The low levels of Be₃Li₃H₂²²⁺ as a piece of the diamond lattice

Nuclei 1–8, of charges 1, 3, 1, 4, 3, 3, 4, 4, are fixed at (0,0,3), (0,2,1), (1,1,2), (1,3,0), (2,0,1), (2,2,3), (3,1,0) and (3,3,2), in units of 0.5/√3. An electron in ℝ³, at distances r₁, …, r₈ from them, has H = −½Δ − 1/r₁ − 3/r₂ − 1/r₃ − 4/r₄ − 3/r₅ − 3/r₆ − 4/r₇ − 4/r₈ in atomic units. Which levels lie below −18.605, and in what order?

Bounds are rounded outwards (lower ones down, upper ones up). Gaps come from the printed bounds.

The point group C₃v makes the sites within {2,5,6} and {4,7,8} equivalent. Its 3 symmetry sectors are named here by a function that belongs to each, about the centroid, (s) being the invariant one; (x−y) is 2-fold. The second level of (s) is called 2(s). One s orbital on each of the 8 sites spans 4×(s) and 2×(x−y).

The table gives the distances Rᵢⱼ and, from their unrounded values, the potential of the other charges Zⱼ and ⟨H⟩ (rounded up) in each nucleus's own 1s orbital.
site | to 1 | to 2 | to 3 | to 4 | to 5 | to 6 | to 7 | to 8 | Σ Zⱼ/Rᵢⱼ | 1s energy
1 | 0 | 0.816 | 0.5 | 1.26 | 0.816 | 0.816 | 1.26 | 1.26 | 22.6 | −16.3
2 | 0.816 | 0 | 0.5 | 0.5 | 0.816 | 0.816 | 0.957 | 0.957 | 26.9 | −29.8
3 | 0.5 | 0.5 | 0 | 0.816 | 0.5 | 0.5 | 0.816 | 0.816 | 34.7 | −18.9
4 | 1.26 | 0.5 | 0.816 | 0 | 0.957 | 0.957 | 0.816 | 0.816 | 24.1 | −31.6

By Birman–Schwinger, the levels below −(6.1)²/2 are as many as the eigenvalues above 6.1 of Σ ZᵢPᵢₙ/n, where Zᵢ is site i's charge and Pᵢₙ projects on its shell n of Sturmians (hydrogen orbitals with exponent 6.1) in the inner product of −½Δ + 18.605. Past shell N, replacing 1/n by 0 can only lower that count, and by 1/(N+1) only raise it. The larger count is finite once 23/(N+1) < 6.1, from N = 3 on. Interval arithmetic gives these numbers of levels in each sector, and of states in all:
N | (s) | (x−y) | others | states | time
2 | ≥1 | ≥0 | ≥0 | ≥1 | 5 ms
3 | 2–14 | 1–13 | 0–2 | 4–42 | 10 ms
4 | 2–6 | 1–4 | 0 | 4–14 | 20 ms
6 | 4 | 3 | 0 | 10 | 50 ms
So exactly 10 states, not counting spin, lie below −18.605.

Moving the exponent from 6.1 until a count changes encloses each level E.
level | N=4 (0.1 s) | N=6 (0.2 s) | N=10 (2.3 s) | functions | last gap/(−E)
1(s) | [−37.8, −33.8] | [−36.91, −36.26] | [−36.73, −36.59] | 628 | 0.4%
2(s) | [−31.2, −24.6] | [−29.6, −28.5] | [−29.23, −29.05] | 628 | 0.6%
3(s) | [−24.3, −16.5] | [−22.46, −21.53] | [−22.250, −22.152] | 628 | 0.4%
4(s) | [−22.2, −14.6] | [−20.92, −20.26] | [−20.833, −20.798] | 628 | 0.2%
1(x−y) | [−34.3, −25.7] | [−32.3, −30.8] | [−31.84, −31.55] | 1022 | 0.9%
2(x−y) | [−27.8, −15.7] | [−24.7, −22.4] | [−24.06, −23.70] | 1022 | 2%
3(x−y) | [−23.0, −14.7] | [−21.77, −21.02] | [−21.627, −21.554] | 1022 | 0.3%
Of 12 pairs of levels in different sectors, these columns order 5, 10 and 12. N = 10 proves 1(s) < 1(x−y) < 2(s) < 2(x−y) < 3(s) < 3(x−y) < 4(s).

The first excitation, to 1(x−y), costs between 4.75 and 5.18.

With all lengths times 2, N = 10 gives 1(s) in [−21.26, −20.45], 1(x−y) in [−20.9, −19.6], 2(s) in [−18.71, −18.05], 2(x−y) in [−17.74, −16.93], 3(s) in [−15.95, −15.51], 3(x−y) in [−14.53, −14.37] and 4(s) in [−14.47, −14.03]. These enclosures don't show that any pair changes order.